CH⁶⁺ at a bond length of 1.5, 5gσ state: a lower bound for an excited state, by cutting at its nodes

An electron moves around two fixed nuclei on the z axis: A, of charge 6, at z = −0.75, and B, of charge 1, at z = 0.75. Its distances are a from A and b from B. In atomic units, without the constant Coulomb energy between A and B,
  H = −∇²/2 + V, with V = −6/a − 1/b.
Use the prolate spheroidal coordinates λ = 2(a + b)/3 and μ = 2(a − b)/3, and let p = λ² − μ², so that λ ≥ 1, −1 ≤ μ ≤ 1 and V = 20μ/(3p) − 28λ/(3p). The eigenfunctions with angular momentum 0 about the axis can be taken to be a function of λ times a function of μ. E is the energy of the one with no nodes in λ and four nodes in μ, named here by its united-atom limit. Numerically, E ≈ −0.996557 (computed). The task is to prove E ≥ −1 without a basis set.

On functions of λ and μ, 1.125p(H + 1) acts as the sum of
  L = −(λ² − 1)∂²/∂λ² − 2λ∂/∂λ + 1.125λ² − 10.5λ and
  M = −(1 − μ²)∂²/∂μ² + 2μ∂/∂μ + 7.5μ − 1.125μ².
Let F be L's eigenvalue with no nodes, and G be M's with four nodes. If −1 is replaced by a higher energy, F + G falls, because p > 0, and it vanishes at E. So the claim is that F + G ≥ 0. Numerically F ≈ −19.7207 and G ≈ 19.7937, so the two lower bounds can afford to lose 0.0730 between them.

To bound an eigenvalue with n nodes, cut the range at any n points. Vanishing there is n conditions, so by the min–max principle the eigenvalue is at least the lowest of the pieces' own lowest eigenvalues, for functions that vanish at the cuts. Nothing is lost if the cuts are at the true nodes. By Barta's inequality, a piece's lowest eigenvalue is at least the infimum of w = Lφ/φ, or Mφ/φ, for any smooth φ that is positive inside it. Take φ to be exp(−S) times a factor that vanishes at the cuts, with separate coefficients in S on each piece. Each round works on one variable, and first tries moving its cuts, if any are free to move. If there are none, or that wins back too little of the loss, it adds a term instead. The terms to try are drawn at random from a short list, with some constants sized from the computed mean of λ. They are judged by the total over the pieces, since moving the cuts can share out a gain. Optimized values are only computed. The losses come from the printed numbers, as does the final percentage, which is rounded up.

λ needs no cut.
On λ ≥ 1, with φ = exp(−αλ),
  w = −α²(λ² − 1) + (2α − 10.5)λ + 1.125λ².
The best choice is α ≈ 0.224, for which inf w ≈ −23.5.

First cut μ at the nodes of the united atom's spherical harmonic, μ = −0.86, −0.34, 0.34 and 0.86.
On −1 ≤ μ ≤ −0.86, with φ = (−0.86 − μ) exp(−αμ),
  w = −α²(1 − μ²) + (7.5 − 2α)μ − 1.125μ² − 2α(1 − μ²)/(−0.86 − μ) − 2μ/(−0.86 − μ).
The best choice is α ≈ 2.93, for which inf w ≈ 11.3.
On −0.86 ≤ μ ≤ −0.34, with φ = (0.86 + μ)(−0.34 − μ) exp(−αμ),
  w = −α²(1 − μ²) + (7.5 − 2α)μ − 1.125μ² − (−2 + 2.4μ + 6μ²)/((0.86 + μ)(−0.34 − μ)) + 2α(1 − μ²)(−1.2 − 2μ)/((0.86 + μ)(−0.34 − μ)).
The best choice is α ≈ 1.82, for which inf w ≈ 14.0.
On −0.34 ≤ μ ≤ 0.34, with φ = (0.34 + μ)(0.34 − μ) exp(−αμ),
  w = −α²(1 − μ²) + (7.5 − 2α)μ − 1.125μ² − (6μ² − 2)/((0.34 + μ)(0.34 − μ)) − 4αμ(1 − μ²)/((0.34 + μ)(0.34 − μ)).
The best choice is α ≈ 0.159, for which inf w ≈ 17.3.
On 0.34 ≤ μ ≤ 0.86, with φ = (0.86 − μ)(μ − 0.34) exp(−αμ),
  w = −α²(1 − μ²) + (7.5 − 2α)μ − 1.125μ² − (−2 − 2.4μ + 6μ²)/((0.86 − μ)(μ − 0.34)) + 2α(1 − μ²)(1.2 − 2μ)/((0.86 − μ)(μ − 0.34)).
The best choice is α ≈ −1.49, for which inf w ≈ 23.4.
On 0.86 ≤ μ ≤ 1, with φ = (μ − 0.86) exp(−αμ),
  w = −α²(1 − μ²) + (7.5 − 2α)μ − 1.125μ² + 2α(1 − μ²)/(μ − 0.86) + 2μ/(μ − 0.86).
The best choice is α ≈ −2.71, for which inf w ≈ 25.7.

Round 1. The bounds lose 3.8 on F and 8.5 on G, so work on G. The lowest piece is −1 ≤ μ ≤ −0.86. A piece's level rises as it shrinks, so adjust the cuts numerically, towards equal bounds. Rounded, the new cuts are at μ = −0.897, −0.48, 0.144 and 0.787, and inf w on the pieces is 18.57, 18.68, 18.62, 18.62 and 18.62.

Round 2. The bounds lose 3.8 on F and 1.2 on G, so work on F. The best S is about 0.2λ, for which w is −9.8, −14.0, −20.1, −22.0 and 30.4 at λ = 1.1, 1.7, 2.9, 5.8 and 11.7. Try another term in S:
  term | inf w
  ln(λ) | −19.775
  ln(1 + λ) | −20.455
  1/λ | −21.247
  1/(5 + λ) | −20.407
  λ² | not tried, as it would send w to −∞ for large λ
Keep ln(λ), so that S = αλ + β ln(λ).

Round 3. The bounds lose 0.054 on F and 1.2 on G, so work on G. An attempt to move the cuts gains little. The piece whose bound is furthest below its own computed level is −0.48 ≤ μ ≤ 0.144, where the best S is about 0.4μ, for which w is 77.8, 21.5, 18.6, 22.6 and 48.6 at μ = −0.45, −0.31, −0.17, −0.03 and 0.09. Try another term in S:
  term | inf w on each piece
  μ⁶ | 18.81, 19.08, 18.87, 18.85, 18.81
  ln(1 + μ²) | 18.71, 19.34, 21.19, 19.72, 18.74
  μ³ | 18.82, 19.34, 20.69, 19.29, 18.84
Keep ln(1 + μ²), which has the highest total, so that S = αμ + β ln(1 + μ²).

Round 4. The bounds lose 0.054 on F and 1.1 on G, so work on G. The lowest piece is −1 ≤ μ ≤ −0.897. A piece's level rises as it shrinks, so adjust the cuts numerically, towards equal bounds. Rounded, the new cuts are at μ = −0.9001, −0.4889, 0.1576 and 0.7991, and inf w on the pieces is 19.566, 19.580, 19.572, 19.576 and 19.570.

Round 5. The bounds lose 0.054 on F and 0.23 on G, so work on G. An attempt to move the cuts gains little. The piece whose bound is furthest below its own computed level is −0.4889 ≤ μ ≤ 0.1576, where the best S is about 0.931μ + 1.38 ln(1 + μ²), for which w is 49.28, 19.93, 19.73, 19.90 and 19.69 at μ = −0.46, −0.31, −0.17, −0.02 and 0.11. Try another term in S:
  term | inf w on each piece
  μ³ | 19.712, 19.749, 19.933, 19.634, 19.702
  1/(2 + μ) | 19.712, 19.746, 20.020, 19.637, 19.701
  ln(2 + μ) | 19.712, 19.750, 20.018, 19.634, 19.701
  μ⁶ | 19.712, 19.726, 19.865, 19.636, 19.697
  ln(2 − μ) | 19.712, 19.745, 19.573, 19.638, 19.700
Keep 1/(2 + μ), which has the highest total, so that S = αμ + β ln(1 + μ²) + γ/(2 + μ).

Round 6. The bounds lose 0.054 on F and 0.16 on G, so work on G. The lowest piece is 0.1576 ≤ μ ≤ 0.7991. A piece's level rises as it shrinks, so adjust the cuts numerically, towards equal bounds. Rounded, the new cuts are at μ = −0.90025, −0.48937, 0.16126 and 0.79986, and inf w on the pieces is 19.755, 19.758, 19.757, 19.757 and 19.757.

Round 7. The bounds lose 0.054 on F and 0.039 on G, so work on F. The best S is about 1.05647λ − 3.86 ln(λ), for which w is −16.178, −18.988, −19.739, −19.764 and −19.750 at λ = 1.1, 1.7, 2.9, 5.8 and 11.7. Try another term in S:
  term | inf w
  ln(5 + λ) | −19.7572
  1/(5 + λ) | −19.7506
  1/(1 + λ) | −19.7576
  λ² | not tried, as it would send w to −∞ for large λ
Keep 1/(5 + λ), so that S = αλ + β ln(λ) + γ/(5 + λ).

Round 8. The bounds lose 0.030 on F and 0.039 on G, so work on G. An attempt to move the cuts gains little. The piece whose bound is furthest below its own computed level is −0.48937 ≤ μ ≤ 0.16126, where the best S is about 2.65653μ + 0.27 ln(1 + μ²) + 7.2/(2 + μ), for which w is 25.523, 19.759, 19.835, 19.776 and 23.089 at μ = −0.46, −0.31, −0.16, −0.02 and 0.11. Try another term in S:
  term | inf w on each piece
  μ⁶ | 19.756, 19.763, 19.844, 19.764, 19.757
  1/(2 − μ) | 19.756, 19.764, 19.862, 19.761, 19.757
  μ² | 19.756, 19.764, 19.833, 19.778, 19.757
  μ⁴ | 19.756, 19.765, 19.885, 19.762, 19.757
  ln(2 + μ) | 19.756, 19.764, 19.785, 19.780, 19.757
Keep μ⁴, which has the highest total, so that S = αμ + β ln(1 + μ²) + γ/(2 + μ) + δμ⁴.

Round 9. The bounds lose 0.030 on F and 0.038 on G, so work on G. The lowest piece is −1 ≤ μ ≤ −0.90025. A piece's level rises as it shrinks, so adjust the cuts numerically, towards equal bounds. Rounded, the new cuts are at μ = −0.90035, −0.48981, 0.16231 and 0.80024, and inf w on the pieces is 19.7845, 19.7861, 19.7860, 19.7859 and 19.7852.

The bounds are now about −19.7506 and 19.7845, whose sum is safely positive. So it is enough to prove F ≥ −19.77 and G ≥ 19.77. On each piece, try subsets of the terms, and keep the fewest that leave room for rounding. Round their coefficients one at a time, optimizing the rest again. With these rounded coefficients, each piece's inequality is one for a polynomial on an interval, and is proved by Bernstein subdivision:
  λ ≥ 1: φ = exp(−S) with S = 1.059λ − 4.23 ln(λ) − 7/(5 + λ) gives w ≥ −19.77
  −1 ≤ μ ≤ −0.90035: φ = (−0.90035 − μ) exp(−S) with S = −17.25/(2 + μ) + 3.27μ⁴ gives w ≥ 19.77
  −0.90035 ≤ μ ≤ −0.48981: φ = (0.90035 + μ)(−0.48981 − μ) exp(−S) with S = 5.136μ + 2.55 ln(1 + μ²) + 0.096μ⁴ gives w ≥ 19.77
  −0.48981 ≤ μ ≤ 0.16231: φ = (0.16231 − μ)(0.48981 + μ) exp(−S) with S = 1.81 ln(1 + μ²) − 3.54/(2 + μ) + 2.03μ⁴ gives w ≥ 19.77
  0.16231 ≤ μ ≤ 0.80024: φ = (0.80024 − μ)(μ − 0.16231) exp(−S) with S = −2.075μ + 1.3 ln(1 + μ²) + 0.07μ⁴ gives w ≥ 19.77
  0.80024 ≤ μ ≤ 1: φ = (μ − 0.80024) exp(−S) with S = 1.53 ln(1 + μ²) + 29/(2 + μ) gives w ≥ 19.77
Hence F + G ≥ 0, and E ≥ −1, which is within 0.35% of the computed E.